Three-index conditions on a few orbitals: H₂NB, (10e, 10o)

The model geometry is planar C2v, with these bond lengths in Å: B–N 1.38; each N–H 1.02. Angle: H1–N–H2 115°. H is the Coulomb Hamiltonian of 10 electrons in the 10 natural orbitals of a ¹A₁ CASSCF/cc-pVDZ solution, with 2 inner orbitals (2 a₁) kept full. This finite model is defined by its integrals in double precision, and its lower bounds say nothing about the continuum.

Orbitals (C2v labels; main atomic weights):
1 (a₁): σ(B–N); N 2s 55%, B 2p 16%
2 (a₁): σ(B–N, N–H); N 2p 58%, H 1s 29%
3 (b₂): σ(N–H); N 2p 61%, H 1s 36%
4 (b₁): π(B–N); N 2p 81%, B 2p 18%
5 (a₁): on B; B 2s 68%, B 2p 30%
6 (b₂): B 2p
7 (b₁): π*(B–N); B 2p 51%, N 2p 15%, non-valence 34%
8 (a₁): σ*(N–H); H 1s 57%, N 2p 19%
9 (b₂): σ*(N–H); H 1s 56%, N 2p 34%
10 (a₁): σ*(B–N); B 2p 42%, N 2s 20%, non-valence 12%

The determinant Φ with occupations |2222200000⟩ lies at −80.2471 hartree. E is H's lowest singlet eigenvalue, in millihartree (mEh) from there, and −E will be called the correlation energy. On which orbitals must T1 and T2′ be imposed to mend the DQG lower bound?

Energy bounds are rounded outwards (lower ones down, upper ones up). The gaps and percentages that follow come from the printed numbers.

⟨H⟩ is linear in the one- and two-electron density matrices (the moments), so its minimum under conditions that every state obeys is a lower bound, here certified in interval arithmetic. The minimizing moments are called the optimum. With annihilators a, occupations n = a†a and their total N, ⟨B†B⟩ ≥ 0 for any linear combination B of monomials aa (D), a†a† (Q) or a†a (G). For aaa (T1) or a†aa (T2), the three-electron terms cancel in ⟨B†B + BB†⟩ ≥ 0. T2′ is ⟨B†B + CC†⟩ ≥ 0, where C is of type a†aa and B adds single annihilators to it. The moments are spin-invariant, and obey the sum rules ⟨X(N − 10)⟩ = ⟨XS_z⟩ = 0 for X = 1 or a†a.

Full CI (5,072 ¹A₁ functions) gives a state Ψ with the leading weights |2222200000⟩ 0.913, |2222020000⟩ 0.043, |2220202000⟩ 0.0062, |2112200110⟩ 0.0051, |1221201001⟩ 0.0038, |2211201010⟩ 0.0035 and occupations 1.986, 1.978, 1.977, 1.970, 1.908, 0.091, 0.029, 0.022, 0.021, 0.017. Ψ proves E ≤ −132.167 and is numerically exact, so a lower bound's gap to that is its own slack. DQG gives E ≥ −153.0 in 1.0 s, a gap of 20.833 mEh, or 16% of the correlation energy.

Restricted to k orbitals, T1 and T2′ are matrices with one row for each operator, or k(2k² − k + 1) spin-adapted rows. The DQG optimum, with (uncertified) occupations 1.981, 1.974, 1.972, 1.963, 1.900, 0.100, 0.036, 0.027, 0.027, 0.021, violates them by over 10⁻⁵ on 4 of the 45 pairs, 63 of the 120 triples and 196 of the 210 quadruples of orbitals. An eigenvalue is the least value of a condition's mean square over B with coefficients of norm 1. Each line below adds the conditions on one of the most violated sets to DQG, or on all sets of a size at once, as separate matrices.
orbitals | rows | lowest eigenvalue | E ≥ | DQG gap closed
{4,7} | 14 | −0.0012 | −152.9 | 0.5%
{5,7} | 14 | −0.00031 | −153.0 | 0%
{4,6,7} | 48 | −0.0043 | −152.9 | 0.5%
{4,5,6} | 48 | −0.0033 | −152.8 | 1.0%
{5,6,9} | 48 | −0.0033 | −152.9 | 0.5%
{4,5,6,7} | 116 | −0.0071 | −152.5 | 2.4%
{3,5,6,7} | 116 | −0.0070 | −152.6 | 1.9%
{3,4,5,6} | 116 | −0.0056 | −152.8 | 1.0%
{1,2,8,10} | 116 | −0.0056 | −151.86 | 5.5%
all pairs | 630 | – | −152.9 | 0.5%
all triples | 5760 | – | −152.3 | 3.4%

Now grow the best of those quadruples, 1 [σ(B–N)], 2 [σ(B–N, N–H)], 8 [σ*(N–H)] and 10 [σ*(B–N)], by adding each time the orbital that exposes the lowest eigenvalue. The DQG optimum violates T1 on the set. Take B₁ = a₁₀↑a₈↓a₈↑, B₂ = a₁₀↑a₂↓a₂↑ and B₃ = a₈↑a₂↓a₁↑ (braces are anticommutators).
rounded mean of | Ψ | DQG
{B₁†, B₁} = n₈↑n₈↓n₁₀↑ + (1−n₈↑)(1−n₈↓)(1−n₁₀↑) = 1 − n₈↑ − n₈↓ − n₁₀↑ + n₈↑n₈↓ + n₈↑n₁₀↑ + n₈↓n₁₀↑ | 0.9755 | 0.9797
{B₂†, B₂} = n₂↑n₂↓n₁₀↑ + (1−n₂↑)(1−n₂↓)(1−n₁₀↑) | 0.0092 | 0.0062
{B₃†, B₃} = n₁↑n₂↓n₈↑ + (1−n₁↑)(1−n₂↓)(1−n₈↑) | 0.0067 | 0.0057
{B₁†, B₂} = [n₁₀↑ + (1−n₁₀↑)]a†₈↑a†₈↓a₂↓a₂↑ = a†₈↑a†₈↓a₂↓a₂↑ | −0.0560 | −0.0631
{B₁†, B₃} = [n₈↑ + (1−n₈↑)]a†₈↓a†₁₀↑a₂↓a₁↑ = a†₈↓a†₁₀↑a₂↓a₁↑ | −0.0172 | −0.0055
{B₂†, B₃} = [n₂↓ + (1−n₂↓)]a†₂↑a†₁₀↑a₈↑a₁↑ = a†₂↑a†₁₀↑a₈↑a₁↑ | 0.0048 | 0.0045
For B = B₁ + 13B₂ − 9B₃, the last column gives ⟨B†B + BB†⟩ = 0.9797 + 169×0.0062 + 81×0.0057 − 26×0.0631 + 18×0.0055 − 234×0.0045 = −0.1054, against 0.8034 in Ψ.
The DQG optimum violates T2′ on the set. Take B₁ = a†₁↓a₈↓a₈↑, B₂ = a†₁↓a₂↓a₂↑ and B₃ = a†₁₀↓a₈↓a₂↑.
rounded mean of | Ψ | DQG
{B₁†, B₁} = (1−n₁↓)n₈↑n₈↓ + n₁↓(1−n₈↑)(1−n₈↓) = n₁↓ − n₁↓n₈↑ − n₁↓n₈↓ + n₈↑n₈↓ | 0.9779 | 0.9816
{B₂†, B₂} = (1−n₁↓)n₂↑n₂↓ + n₁↓(1−n₂↑)(1−n₂↓) | 0.0094 | 0.0063
{B₃†, B₃} = n₂↑n₈↓(1−n₁₀↓) + (1−n₂↑)(1−n₈↓)n₁₀↓ | 0.0074 | 0.0052
{B₁†, B₂} = [(1−n₁↓) + n₁↓]a†₈↑a†₈↓a₂↓a₂↑ = a†₈↑a†₈↓a₂↓a₂↑ | −0.0560 | −0.0631
{B₁†, B₃} = [n₈↓ + (1−n₈↓)]a†₈↑a†₁₀↓a₂↑a₁↓ = a†₈↑a†₁₀↓a₂↑a₁↓ | −0.0172 | −0.0055
{B₂†, B₃} = [n₂↑ + (1−n₂↑)]a†₂↓a†₁₀↓a₈↓a₁↓ = a†₂↓a†₁₀↓a₈↓a₁↓ | 0.0048 | 0.0045
For B = B₁ + 13B₂ − 9B₃, the last column gives ⟨B†B + BB†⟩ = 0.9816 + 169×0.0063 + 81×0.0052 − 26×0.0631 + 18×0.0055 − 234×0.0045 = −0.1271, against 0.8963 in Ψ. With 116 rows on {1,2,8,10} (1.2 s), E ≥ −151.86: 5.5% of the DQG gap is closed.

Adding orbital 3, 4, 5, 6, 7 or 9 would expose an eigenvalue of −0.0020, −0.0011, −0.0051, −0.0023, −0.0014 or −0.0021, so 5 [on B] is next. The previous optimum violates T1 on the enlarged set. Take B₁ = a₈↑a₅↑a₁↑, B₂ = a₈↑a₅↑a₂↑ and B₃ = a₁₀↑a₂↑a₁↑.
rounded mean of | Ψ | optimum
{B₁†, B₁} = n₁↑n₅↑n₈↑ + (1−n₁↑)(1−n₅↑)(1−n₈↑) = 1 − n₁↑ − n₅↑ − n₈↑ + n₁↑n₅↑ + n₁↑n₈↑ + n₅↑n₈↑ | 0.00975 | 0.00845
{B₂†, B₂} = n₂↑n₅↑n₈↑ + (1−n₂↑)(1−n₅↑)(1−n₈↑) | 0.00302 | 0.00244
{B₃†, B₃} = n₁↑n₂↑n₁₀↑ + (1−n₁↑)(1−n₂↑)(1−n₁₀↑) | 0.00181 | 0.00096
{B₁†, B₂} = [n₅↑n₈↑ − (1−n₅↑)(1−n₈↑)]a†₁↑a₂↑ = −(1 − n₅↑ − n₈↑)a†₁↑a₂↑ | −0.00210 | −0.00293
{B₁†, B₃} = [n₁↑ + (1−n₁↑)]a†₅↑a†₈↑a₁₀↑a₂↑ = a†₅↑a†₈↑a₁₀↑a₂↑ | 0.00183 | 0.00258
{B₂†, B₃} = −[n₂↑ + (1−n₂↑)]a†₅↑a†₈↑a₁₀↑a₁↑ = −a†₅↑a†₈↑a₁₀↑a₁↑ | −0.00040 | −0.00006
For B = B₁ + B₂ − 2B₃, the last column gives ⟨B†B + BB†⟩ = 0.00845 + 0.00244 + 4×0.00096 − 2×0.00293 − 4×0.00258 + 4×0.00006 = −0.00121, against 0.01009 in Ψ.
The previous optimum violates T2′ on the enlarged set. Take B₁ = a†₅↓a₁₀↑a₂↑, B₂ = a†₅↓a₁₀↑a₁↑ and B₃ = a†₅↓a₈↑a₅↑.
rounded mean of | Ψ | optimum
{B₁†, B₁} = n₂↑(1−n₅↓)n₁₀↑ + (1−n₂↑)n₅↓(1−n₁₀↑) = n₅↓ − n₂↑n₅↓ + n₂↑n₁₀↑ − n₅↓n₁₀↑ | 0.0090 | 0.0076
{B₂†, B₂} = n₁↑(1−n₅↓)n₁₀↑ + (1−n₁↑)n₅↓(1−n₁₀↑) | 0.0020 | 0.0024
{B₃†, B₃} = n₅↑(1−n₅↓)n₈↑ + (1−n₅↑)n₅↓(1−n₈↑) | 0.0010 | 0.0007
{B₁†, B₂} = [(1−n₅↓)n₁₀↑ − n₅↓(1−n₁₀↑)]a†₂↑a₁↑ = −(n₅↓ − n₁₀↑)a†₂↑a₁↑ | 0.0026 | 0.0034
{B₁†, B₃} = [(1−n₅↓) + n₅↓]a†₂↑a†₁₀↑a₈↑a₅↑ = a†₂↑a†₁₀↑a₈↑a₅↑ | 0.0018 | 0.0026
{B₂†, B₃} = [(1−n₅↓) + n₅↓]a†₁↑a†₁₀↑a₈↑a₅↑ = a†₁↑a†₁₀↑a₈↑a₅↑ | 0.0004 | 0.0001
For B = B₁ − B₂ − 2B₃, the last column gives ⟨B†B + BB†⟩ = 0.0076 + 0.0024 + 4×0.0007 − 2×0.0034 − 4×0.0026 + 4×0.0001 = −0.0040, against 0.0042 in Ψ. With 230 rows on {1,2,5,8,10} (1.9 s), E ≥ −150.72: 11% of the DQG gap is closed.

Adding orbital 3, 4, 6, 7 or 9 would expose an eigenvalue of −0.0023, −0.0014, −0.0033, −0.0017 or −0.0029, so 6 [B 2p] is next. The previous optimum violates T1 on the enlarged set. For B = a₁₀↑a₆↓a₅↑, {B†, B} = n₅↑n₆↓n₁₀↑ + (1−n₅↑)(1−n₆↓)(1−n₁₀↑) = 1 − n₅↑ − n₆↓ − n₁₀↑ + n₅↑n₆↓ + n₅↑n₁₀↑ + n₆↓n₁₀↑ has the mean 0.0005 in Ψ, but −0.0007 in that optimum.
The previous optimum violates T2′ on the enlarged set. Take B₁ = a†₂↓a₆↓a₅↑ and B₂ = a†₁↑a₆↑a₅↑.
rounded mean of | Ψ | optimum
{B₁†, B₁} = (1−n₂↓)n₅↑n₆↓ + n₂↓(1−n₅↑)(1−n₆↓) = n₂↓ − n₂↓n₅↑ − n₂↓n₆↓ + n₅↑n₆↓ | 0.0014 | 0.0009
{B₂†, B₂} = (1−n₁↑)n₅↑n₆↑ + n₁↑(1−n₅↑)(1−n₆↑) | 0.0014 | −0.0001
{B₁†, B₂} = −[n₅↑ + (1−n₅↑)]a†₁↑a†₆↓a₆↑a₂↓ = −a†₁↑a†₆↓a₆↑a₂↓ | 0.0000 | −0.0010
The last column's −0.0001 for B₂ is already impossible, and the cross term makes it worse. For B = B₁ + B₂, ⟨B†B + BB†⟩ = 0.0009 − 0.0001 − 2×0.0010 = −0.0012, against 0.0028 in Ψ. With 402 rows on {1,2,5,6,8,10} (2.2 s), E ≥ −150.15: 14% of the DQG gap is closed.

Adding orbital 3, 4, 7 or 9 would expose an eigenvalue of −0.0062, −0.0047, −0.0036 or −0.0065, so 9 [σ*(N–H)] is next. With 644 rows on {1,2,5,6,8,9,10} (3.7 s), E ≥ −148.13: 23% of the DQG gap is closed.

Adding orbital 3, 4 or 7 would expose an eigenvalue of −0.0090, −0.0047 or −0.0036, so 3 [σ(N–H)] is next. With 968 rows on {1,2,3,5,6,8,9,10} (9.5 s), E ≥ −141.23: 56% of the DQG gap is closed.

Adding orbital 4 or 7 would expose an eigenvalue of −0.0053 or −0.0039, so 4 [π(B–N)] is next. With 1,386 rows on {1,2,3,4,5,6,8,9,10} (11 s), E ≥ −139.16: 66% of the DQG gap is closed.

Orbital 7 [π*(B–N)] comes last. With 1,910 rows on {1,2,3,4,5,6,7,8,9,10} (19 s), E ≥ −132.664: 98% of the DQG gap is closed, and 0.497 mEh (0.38% of the correlation energy) is left.

So 8 of the 10 orbitals, with 51% of the rows, bring 58% of what all 10 gain.